Delsarte–Yudin bounds for 17 particles on a circle with the flat-topped repulsion exp(−r⁸)

N = 17 classical particles lie on the unit circle in ℝ², and r is the chord between two. The energy E sums exp(−r⁸) over all 136 pairs, and E₀ is its minimum. Particles may coincide.

Bounds are rounded outwards (lower ones down, upper ones up). Gaps and the slack on the trial come from the printed bounds.

Write exp(−r⁸) as f(t), with t = x·y = 1 − r²/2. For a pair at the angle θ put P_k(t) = cos kθ. By the addition theorem, each structure factor S_k = 1 + (2/17) Σ_pairs P_k(t) is a sum of squares. For h = Σ c_k P_k,
E = 144.5 c₀ − 8.5 h(1) + Σ_pairs (f − h) + 8.5 Σ_(k≥1) c_k S_k,
so E₀ ≥ 144.5 c₀ − 8.5 h(1) if h ≤ f and c₁, c₂, … ≥ 0. Numerically f = 0.313 + 0.524 P₁ + 0.279 P₂ + 0.0345 P₃ − 0.0947 P₄ − 0.0909 P₅ − 0.0215 P₆ + … The negative P₄ term rules out h = f.

Linear programs find h, and interval arithmetic proves h ≤ f. The dual optimum (uncertified) gives a particle w partners at each contact point t, and its first negative S_k shows the least degree worth trying next. Up to degree 1 nothing beats h = 0 noticeably.
degree | t (w) with w ≥ 0.01 | f(t) | lower bound | next S_k ≤ −0.002 (k ≤ 30) | seconds
2 | −1 (5.3), 0.348 (9.7), 1 (1) | <10⁻¹², 0.055, 1 | 12.90 | S₃ = −12 | 0.02
3 | −0.808 (6.8), 0.311 (6.8), 1 (2.4) | <10⁻¹², 0.027, 1 | 21.905 | S₄ = −0.072 | 0.02
4 | −0.809 (6.8), 0.309 (6.8), 1 (2.4) | <10⁻¹², 0.026, 1 | 21.906 | – | 0.03

The best of 300 descents puts the particles on 5 sites, to within r = 0.02: 2 sites holding 4 and 3 sites holding 3. Pairs of sites lie at t = −0.824 (×2), −0.803 (×2), −0.791 (×1), 0.289 (×1), 0.305 (×2), 0.323 (×2). Its S_k start 0.13, 0.019, 0.029, 0.27, 17, 0.038. Its verified energy gives 21.906 ≤ E₀ ≤ 22.467. Random positions average 42.59, so the correlation energy (the amount that the upper bound saves) is 20.12. Relative to the correlation energy, the gap is 48% at degree 2, 2.8% at 3 and 2.8% at 4.

A short certificate is exactly
h = 0.2101 + 0.406 P₁ + 0.28 P₂ + 0.103 P₃,
with h ≤ f proved on 13 subintervals. It has h(1) = 0.9991 against f(1) = 1, so E₀ ≥ 21.867. Its slack on the trial is 0.600. From unrounded values, the S_k supply 86.2% of that, including S₁ (74.5%), S₂ (7.4%) and S₃ (4.3%). The table shares out the rest, assigning the trial's pairs to the nearest local minimum of f − h.
t | P₁, P₂, P₃ | f | h | pairs | share of slack
−0.809 | −0.809, 0.309, 0.309 | <10⁻¹² | −7×10⁻⁶ | 57 | 0.7%
0.31 | 0.31, −0.808, −0.811 | 0.0266 | 0.0263 | 58 | 9.9%
1 | 1, 1, 1 | 1.0000 | 0.9991 | 21 | 3.2%

The same h gives E₀ ≥ 0.10505N² − 0.49955N for every N.
N | lower | trial's sites × occupancy | upper
15 | 16.1430 | 5×3 | 16.1726
16 | 18.900 | 1×4 + 4×3 | 19.312
17 | 21.867 | 2×4 + 3×3 | 22.467
18 | 25.044 | 3×4 + 2×3 | 25.645
19 | 28.431 | 4×4 + 1×3 | 28.853

Must particles come close? If all pairs have r ≥ r₀, h ≤ f is only needed there, and degree 30 gives E ≥ 21.972 for r₀ = 0.02, E ≥ 22.317 for r₀ = 0.05 and E ≥ 24.83 for r₀ = 0.1. The last exceeds the upper bound, so every ground state has a pair with r < 0.1.